Barta's bound for the XXZ model on an 11-site fragment of the kagome lattice

For 11 spins 1/2, H = Σ (−SᵢˣSⱼˣ − SᵢʸSⱼʸ + 0.5 SᵢᶻSⱼᶻ) over 15 bonds: 1–3, 1–4, 2–5, 2–6, 3–4, 4–5, 4–7, 5–6, 5–7, 7–9, 7–10, 8–9, 8–11, 9–10, 9–11. Bound the lowest energy E with total Sᶻ = 1/2, and the step from E to the lowest energy with Sᶻ = 3/2.

Bounds are rounded outwards (lower ones down, upper ones up) unless marked “about”, and the stars' minima are rounded down. Errors and the step's range come from the printed bounds.

Every exchange element is −1/2, though the graph has odd loops, so E ≥ min Hψ/ψ for any ψ > 0 on the 462 configurations with 5 spins down. If a counts antiparallel bonds, ψ = 1 has Hψ/ψ = 1.875 − 0.75a. As a is at most 10 and averages 15×2×5×6/(11×10) = 90/11, −5.625 ≤ E ≤ −4.261.

Take ψ = tᵃ with t = 1.24. Exchanging an antiparallel bond's spins adds −½t^(the change in a) to the diagonal energy. The worst configuration at each a:
a | configurations | down spins of the worst | Hψ/ψ
10 | 175 | {1,2,7,8,9} | −0.625 − ½(9 + t⁻²) ≥ −5.451
8 | 174 | {1,4,5,7,8} | −0.125 − ½(5t² + 3) ≥ −5.469
6 | 94 | {1,4,5,7,10} | 0.375 − ½(t⁴ + 4t² + 1) ≥ −4.383
4 | 18 | {1,3,4,8,11} | 0.875 − ½(2t⁴ + 2t²) ≥ −3.027
2 | 1 | {7…11} | 1.375 − ½(2t⁴) ≥ −0.990
So E ≥ −5.469. Raising t worsens the row a = 8, and lowering it a = 10. Numerically, those values of a hold 17% and 82% of the true state's weight.

For comparison, a star of d bonds with Sᶻ = m has its lowest level at −Δ/4 − ½√((d+1)²/4 + (Δ² − 1)m²) if |m| ≤ (d − 1)/2, where Δ = 0.5 is the zz coupling. Its polarized states, at Δd/4, lie higher. H is half the sum of the stars of 2 and 4 bonds around every site, with the minima −0.125 − ½√(1.5² − 0.75×0.5²) and −0.125 − ½√(2.5² − 0.75×0.5²), so E ≥ ½(−7×0.844 − 4×1.357) = −5.668.

The eigenvector certifies −5.04616 ≤ E ≤ −5.04615. Barta's and Rayleigh's bounds, each optimized, with parameters counted after symmetry and errors relative to that upper end:
  tᵃ (1 parameter): −5.452 (8.0%) and −4.898 (2.9%)
  a factor per bond and site (14 parameters): −5.189 (2.8%) and −5.021 (0.50%)
  + pairs at distance 2 (19 parameters): −5.090 (0.87%) and −5.0449 (0.025%)
  + all pairs (19 parameters): −5.090 (0.87%) and −5.0449 (0.025%)
Rayleigh's best t is about 1.411, and at its unrounded value Barta's bound is about −6.6.

With 4 spins down, such functions give [−4.759, −4.67524]. So by them alone the step lies between −4.759 + 5.0449 = 0.2859 and −4.67524 + 5.09 = 0.41476. That sector's eigenvector certifies [−4.67595, −4.67594], and the two eigenvectors narrow the difference to [0.3702, 0.37022].